A sum of squares for free fermions on a graph of eight sites and eleven bonds

The c are fermion operators, and n = c†c. There are N particles. Enclose the lowest eigenvalue E₀ of
  (a) H = n₄ + n₅ + (c†₁c₂ + c†₁c₃ + c†₂c₃ + c†₂c₄ + c†₃c₄ − c†₄c₅ + c†₅c₆ + c†₅c₇ + c†₆c₇ + c†₆c₈ + c†₇c₈ + h.c.); N = 2
  (b) H = −n₂ − n₃ − n₆ − n₇ − (c†₁c₂ + c†₁c₃ + c†₂c₃ + 3c†₂c₄ + 3c†₃c₄ + c†₄c₅ + 3c†₅c₆ + 3c†₅c₇ + c†₆c₇ + c†₆c₈ + c†₇c₈ + h.c.); N = 6

Bounds are rounded outwards (lower ones down, upper ones up). Unless stated otherwise, percentages come from the rounded numbers as printed.

(a) The aim is to write the energy as a constant plus squares A†A, whose means cannot be negative. H is unchanged by complex conjugation and the site permutations (1 8)(2 6 3 7)(4 5) and (2 3). Average the ground state over the group that these generate, and write ≃ between operators that then have equal means. Then H ≃ 2n₄ + 8c†₁c₂ + 4c†₂c₃ + 8c†₂c₄ − 2c†₄c₅. Take
  A₁ = 8c₁ + 9c₂ + 7c₃ + 5c₄
    A₁†A₁ = 64n₁ + 81n₂ + 49n₃ + 25n₄ + (72c†₁c₂ + 56c†₁c₃ + 40c†₁c₄ + 63c†₂c₃ + 45c†₂c₄ + 35c†₃c₄ + h.c.) ≃ 64n₁ + 130n₂ + 25n₄ + 256c†₁c₂ + 80c†₁c₄ + 126c†₂c₃ + 160c†₂c₄
  A₂ = 4c₁ − 4c₃ − 10c₄ + 3c₅ − c₇ + c₈
    A₂†A₂ = 16n₁ + 16n₃ + 100n₄ + 9n₅ + n₇ + n₈ − (16c†₁c₃ + 40c†₁c₄ − 12c†₁c₅ + 4c†₁c₇ − 4c†₁c₈ − 40c†₃c₄ + 12c†₃c₅ − 4c†₃c₇ + 4c†₃c₈ + 30c†₄c₅ − 10c†₄c₇ + 10c†₄c₈ + 3c†₅c₇ − 3c†₅c₈ + c†₇c₈ + h.c.) ≃ 17n₁ + 17n₂ + 109n₄ − 34c†₁c₂ − 74c†₁c₄ + 4c†₁c₅ − 16c†₁c₆ + 8c†₁c₈ + 74c†₂c₄ − 4c†₂c₅ + 8c†₂c₆ − 60c†₄c₅
  A₃ = 2c†₁ − c†₂ − c†₃ + c†₄ − c†₆ − c†₇ + 2c†₈
    A₃†A₃ = 13 − 4n₁ − n₂ − n₃ − n₄ − n₆ − n₇ − 4n₈ + (2c†₁c₂ + 2c†₁c₃ − 2c†₁c₄ + 2c†₁c₆ + 2c†₁c₇ − 4c†₁c₈ − c†₂c₃ + c†₂c₄ − c†₂c₆ − c†₂c₇ + 2c†₂c₈ + c†₃c₄ − c†₃c₆ − c†₃c₇ + 2c†₃c₈ + c†₄c₆ + c†₄c₇ − 2c†₄c₈ − c†₆c₇ + 2c†₆c₈ + 2c†₇c₈ + h.c.) ≃ 13 − 8n₁ − 4n₂ − n₄ + 16c†₁c₂ − 4c†₁c₄ − 4c†₁c₅ + 16c†₁c₆ − 8c†₁c₈ − 4c†₂c₃ + 4c†₂c₄ + 4c†₂c₅ − 8c†₂c₆
  (Σn − 2) ≃ −2 + 2n₁ + 4n₂ + 2n₄, whose mean is 0
Let W = A₁†A₁ + A₂†A₂ + A₃†A₃ − 37(Σn − 2), and compare it with the energy term by term:
operator | coefficient in W | in 30H
c†₁c₂ | 256 − 34 + 16 = 238 | 240
c†₂c₃ | 126 − 4 = 122 | 120
c†₂c₄ | 160 + 74 + 4 = 238 | 240
c†₄c₅ | −60 | −60
n₄ | 25 + 109 − 1 − 37·2 = 59 | 60
n₁ | 64 + 17 − 8 − 37·2 = −1 | 0
c†₁c₄ | 80 − 74 − 4 = 2 | 0
n₂ | 130 + 17 − 4 − 37·4 = −5 | 0
c†₁c₅ | 4 − 4 = 0 | 0
c†₁c₆ | −16 + 16 = 0 | 0
c†₁c₈ | 8 − 8 = 0 | 0
c†₂c₅ | −4 + 4 = 0 | 0
c†₂c₆ | 8 − 8 = 0 | 0
1 | 13 − 37·(−2) = 87 | 0
So 30H ≃ W − 87 + n₁ + 5n₂ + n₄ + 2c†₁c₂ − 2c†₁c₄ − 2c†₂c₃ + 2c†₂c₄. As ⟨W⟩ ≥ 0 and products of n's have means in [0, 1] and the other terms in [−½, ½], E₀ ≥ (−87 − 1 − 1 − 1 − 1)/30 = −91/30 ≥ −3.0334.

For an upper bound, fill the orthogonal orbitals (1, −1, −1, 1, 1, −1, −1, 1) and (−3, 2, 2, −1, 1, −2, −2, 3). Then γᵢⱼ = ⟨c†ᵢcⱼ⟩ is the sum of vᵢvⱼ/|v|² over the orbitals v, so γ₁₁ = γ₈₈ = 3/8, γ₂₂ = γ₃₃ = γ₆₆ = γ₇₇ = γ₂₃ = γ₆₇ = 17/72, γ₄₄ = γ₅₅ = 11/72, γ₁₂ = γ₁₃ = γ₆₈ = γ₇₈ = −7/24, γ₂₄ = γ₃₄ = γ₅₆ = γ₅₇ = −13/72, γ₄₅ = 7/72. This gives 8·(−7/24) + 4·(17/72) + 8·(−13/72) − 2·(7/72) = −109/36 from the hopping and 2·(11/72) = 11/36 from the site terms. So ⟨H⟩ = −49/18 ≤ −2.7222.

Hence −3.0334 ≤ E₀ ≤ −2.7222, a gap of 10% of the energy that the trial state gains by hopping (3.028). Numerically (uncertified) E₀ ≈ −2.7976, so the lower bound has 76% of the slack. Of the unrounded lower bound's slack in the ground state, in shares rounded to add up, the squares in turn hold 1%, 8%, 38%, and the leftover terms 53%.

(b) Average as before. Then H ≃ −4n₂ − 8c†₁c₂ − 4c†₂c₃ − 24c†₂c₄ − 2c†₄c₅. Take
  A₁ = 3c₁ − 5c₂ − 5c₃ + 9c₄ − 2c₅
    A₁†A₁ = 9n₁ + 25n₂ + 25n₃ + 81n₄ + 4n₅ − (15c†₁c₂ + 15c†₁c₃ − 27c†₁c₄ + 6c†₁c₅ − 25c†₂c₃ + 45c†₂c₄ − 10c†₂c₅ + 45c†₃c₄ − 10c†₃c₅ + 18c†₄c₅ + h.c.) ≃ 9n₁ + 50n₂ + 85n₄ − 60c†₁c₂ + 54c†₁c₄ − 12c†₁c₅ + 50c†₂c₃ − 180c†₂c₄ + 40c†₂c₅ − 36c†₄c₅
  A₂ = 3c†₅ + 10c†₇ + 9c†₈
    A₂†A₂ = 190 − 9n₅ − 100n₇ − 81n₈ − (30c†₅c₇ + 27c†₅c₈ + 90c†₇c₈ + h.c.) ≃ 190 − 81n₁ − 100n₂ − 9n₄ − 180c†₁c₂ − 54c†₁c₄ − 60c†₂c₄
  A₃ = c†₄ + 12c†₅ + 7c†₆ + 13c†₇
    A₃†A₃ = 363 − n₄ − 144n₅ − 49n₆ − 169n₇ − (12c†₄c₅ + 7c†₄c₆ + 13c†₄c₇ + 84c†₅c₆ + 156c†₅c₇ + 91c†₆c₇ + h.c.) ≃ 363 − 218n₂ − 145n₄ − 182c†₂c₃ − 480c†₂c₄ − 40c†₂c₅ − 24c†₄c₅
  (Σn − 6) ≃ −6 + 2n₁ + 4n₂ + 2n₄, whose mean is 0
Let W = A₁†A₁ + A₂†A₂ + A₃†A₃ + 37(Σn − 6):
operator | in W | in 30H
c†₁c₂ | −60 − 180 = −240 | −240
c†₂c₃ | 50 − 182 = −132 | −120
c†₂c₄ | −180 − 60 − 480 = −720 | −720
c†₄c₅ | −36 − 24 = −60 | −60
n₂ | 50 − 100 − 218 + 37·4 = −120 | −120
n₁ | 9 − 81 + 37·2 = 2 | 0
c†₁c₄ | 54 − 54 = 0 | 0
c†₁c₅ | −12 | 0
c†₂c₅ | 40 − 40 = 0 | 0
n₄ | 85 − 9 − 145 + 37·2 = 5 | 0
1 | 190 + 363 + 37·(−6) = 331 | 0
So 30H ≃ W − 331 − 2n₁ − 5n₄ + 12c†₁c₅ + 12c†₂c₃. Thus E₀ ≥ (−331 − 2 − 5 − 6 − 6)/30 = −35/3 ≥ −11.6667.

For an upper bound, take the product (unnormalized; a ket lists its sites' occupations, and its own creation operators stand in the order of those sites):
  5|1110⟩ + 3|1101⟩ − 3|1011⟩ − 2|0111⟩ on sites 1, 2, 3 and 4, with ⟨c†₁c₂⟩ = ⟨c†₁c₃⟩ = 6/47, ⟨c†₂c₃⟩ = −9/47, ⟨c†₂c₄⟩ = ⟨c†₃c₄⟩ = 15/47, ⟨n₂⟩ = ⟨n₃⟩ = 38/47
  2|1110⟩ + 3|1101⟩ − 3|1011⟩ − 5|0111⟩ on sites 5, 6, 7 and 8, with ⟨c†₅c₆⟩ = ⟨c†₅c₇⟩ = 15/47, ⟨c†₆c₇⟩ = −9/47, ⟨c†₆c₈⟩ = ⟨c†₇c₈⟩ = 6/47, ⟨n₆⟩ = ⟨n₇⟩ = 38/47
The blocks are created one after another. Between two of them, hopping has mean 0, and densities are independent. This gives −8·(6/47) − 4·(−9/47) − 24·(15/47) = −372/47 from the hopping and −4·(38/47) = −152/47 from the site terms. So ⟨H⟩ = −524/47 ≤ −11.1489.

Hence −11.6667 ≤ E₀ ≤ −11.1489, a gap of 6.5% of the energy that the trial state gains by hopping (7.915). Numerically E₀ ≈ −11.2376, so the lower bound has 83% of the slack. The squares hold 4%, under 1%, 1%, and the leftover terms 95%.